Casimir bounds for Mn₉ as a 9-site fragment of the face-centred cubic lattice

Sites 1, 3, 5, 7, 8 are Mn³⁺ (s = 2); sites 2, 4, 6, 9 are Mn²⁺ (s = 5/2). H = Σ J Sᵢ·Sⱼ over 16 bonds (model values, cm⁻¹):
J = 6 on 1–4, 1–6, 2–5, 2–7, 4–8, 5–9, 6–8, 7–9
J = −4 on 1–3, 1–8, 3–5, 3–7, 3–8, 5–7
J = 1 on 2–9, 4–6
Bound E₀, the lowest of its 4,050,000 energies, by splitting H into solvable pieces.

Bounds are rounded outwards (lower ones down, upper ones up). Gaps, the slack and its shares come from the printed numbers.

If H is a sum of pieces, E₀ is at least the sum of their lowest eigenvalues. S(A) sums the spins on the sites A, so S(A)² = Σ s(s+1) + 2Σ Sᵢ·Sⱼ. Two such spins of sizes a and b, coupled to c (written a ⊗ b → c), have S(A)·S(B) = [c(c+1) − a(a+1) − b(b+1)]/2. Images are under the 32 symmetries generated by (5 7), (2 9), (4 6) and (1 5)(2 4)(6 9)(7 8).

Minimizing each bond, E₀ ≥ −6×4×2×2 − 8×6×2×(5/2 + 1) − 2×(5/2)×(5/2 + 1) = −449.5. That would need S₂·S(5,7,9) = −2×7 − 8.75 = −22.75, below its minimum −18.75.

A star is a site with some of its neighbours. A linear program shares the couplings among stars:
  0.5 S₂·S(5,7,9) ≥ −0.5×(5/2)×(13/2 + 1) = −9.375; likewise S₄·S(1,6,8), S₆·S(1,4,8) and S₉·S(2,5,7)
  5.5 S₁·S(4,6) ≥ −5.5×2×(5 + 1) = −66; likewise S₅·S(2,9), S₇·S(2,9) and S₈·S(4,6)
  −4 S₁·S₃ ≥ −4×2×2 = −16; likewise S₃·S₅, S₃·S₇ and S₃·S₈
  −4 S₁·S₈ ≥ −4×2×2 = −16; likewise S₅·S₇
Pairs in several pieces get their full J: 5.5 + 0.5 = 6 on 1–4; 2×0.5 = 1 on 2–9 (and pairs equivalent by symmetry). So E₀ ≥ −4×9.375 − 4×66 − 4×16 − 2×16 = −397.5. No weights do better: ⟨Sᵢ·Sⱼ⟩ = 4 on 1–3, 1–8, 3–5, 3–7, 3–8, 5–7; −6 on 1–4, 1–6, 2–5, 2–7, 4–8, 5–9, 6–8, 7–9; −6.75 on 2–9, 4–6 obeys all such inequalities at this energy. But it makes S(1,4,6,8)² = 29.5 + 2×(−4×6 + 4 − 6.75) = −24, below its minimum 0.

Adding triangles and tetrahedra:
  0.5 S(1,4,6,8)² ≥ 0; likewise S(2,5,7,9)²
  5 S₁·S(4,6) ≥ −5×2×(5 + 1) = −60; likewise S₅·S(2,9), S₇·S(2,9) and S₈·S(4,6)
  −4 S₁·S₃ ≥ −4×2×2 = −16; likewise S₃·S₅, S₃·S₇ and S₃·S₈
  −5 S₁·S₈ ≥ −5×2×2 = −20; likewise S₅·S₇
Pairs in several pieces get their full J: 5 + 1 = 6 on 1–4; 1 − 5 = −4 on 1–8 (and pairs equivalent by symmetry). Subtract the squares' s(s+1) terms, 2×6 + 2×8.75 = 29.5. So E₀ ≥ −4×60 − 4×16 − 2×20 − 29.5 = −373.5. Bicliques such as S(1,8)·S(3,4,6) gain nothing.

S(A)², S(B)² and S(A)·S(B) commute, so mixed pieces are solvable too, bonded or not:
  6 S₁·S(4,6) + 0.25 S(4,6)² is least at 2 ⊗ 5 → 3: 6×(−12) + 0.25×30 = −64.5 [4 images]
  −4 S₁·S₃ ≥ −4×2×2 = −16; likewise S₃·S₅, S₃·S₇ and S₃·S₈
  −4 S₁·S₈ ≥ −4×2×2 = −16; likewise S₅·S₇
Pairs in several pieces get their full J: 2×0.5 = 1 on 2–9 (and pairs equivalent by symmetry). Subtract the squares' s(s+1) terms, 2×8.75 = 17.5. So E₀ ≥ −4×64.5 − 4×16 − 2×16 − 17.5 = −371.5.

Any state's mean energy bounds E₀ from above. A collinear state with 2, 4, 6, 9 down frustrates 2–9, 4–6 and gives −8×30 − 6×16 + 2×6.25 = −323.5. In a coupled state Sᵢ acts as gᵢS(A) (projection theorem), with g = 1 at first. Joining A to B adds the energy K times the product S(A)·S(B), where K = Σ J gᵢgⱼ over the bonds between them:
  Align S(1,8) to 4: g = 1/2, inner bonds −4×4 = −16.
  Align S(2,9) to 5: g = 1/2, inner bonds 1×6.25 = 6.25.
  Align S(4,6) to 5: g = 1/2, inner bonds 1×6.25 = 6.25.
  Align S(5,7) to 4: g = 1/2, inner bonds −4×4 = −16.
  S(1,8) with S(4,6), 4 ⊗ 5 → 1: product (2 − 20 − 30)/2 = −24, K = 4×6×(1/2)×(1/2) = 6, energy −144; g scales by (20 − 24)/2 = −2 and 3.
  S(1,4,6,8) with S₃, 1 ⊗ 2 → 1: product (2 − 2 − 6)/2 = −3, K = −2×4×(−1) = 8, energy −24; g scales by (2 − 3)/2 = −1/2 and 3/2.
  S(2,9) with S(5,7), 5 ⊗ 4 → 1: product (2 − 30 − 20)/2 = −24, K = 4×6×(1/2)×(1/2) = 6, energy −144; g scales by (30 − 24)/2 = 3 and −2.
  S(1,3,4,6,8) with S(2,5,7,9), 1 ⊗ 1 → 0: product (0 − 2 − 2)/2 = −2, K = −2×4×(−1)×(3/2) = 12, energy −24.
So E₀ ≤ −2×16 + 2×6.25 − 2×144 − 2×24 = −355.5, with S = 0.

method | certified E₀ | relative gap to −364.20
16 bonds | ≥ −449.50 | 23%
+ 71 stars | ≥ −397.50 | 9.1%
+ 12 triangles and tetrahedra | ≥ −373.50 | 2.6%
+ 12 bicliques | ≥ −373.50 | 2.6%
10 pieces as above | ≥ −371.50 | 2.0%
SDP, ⟨O†O⟩ ≥ 0 for O linear in the spins (8 moments, <0.1 s) | ≥ −474.30 | 30%
SDP, O quadratic (89 moments, 0.1 s) | ≥ −364.47 | 0.074%
collinear | ≤ −323.50 | 11%
coupled | ≤ −355.50 | 2.4%
matrix-product state (7 multiplets kept, S = 0, 2 s) | ≤ −364.20 | 0

Uncertified ⟨Sᵢ·Sⱼ⟩, averaged over images, in the matrix-product state (coupled state in brackets): 3.74 (3.00) on 1–3, −5.93 (−6.00) on 1–4, 4.00 (4.00) on 1–8, 6.25 (6.25) on 2–9. The last split's slack, −364.2 + 371.5 = 7.3, divides among its pieces by how far their means in that state (from unrounded correlations) exceed their minima:
piece | mean | minimum | share with images
−4 S₁·S₃ | −14.98 | −16 | 56%
6 S₁·S(4,6) + 0.25 S(4,6)² | −63.70 | −64.5 | 44%
−4 S₁·S₈ | −16 | −16 | 0%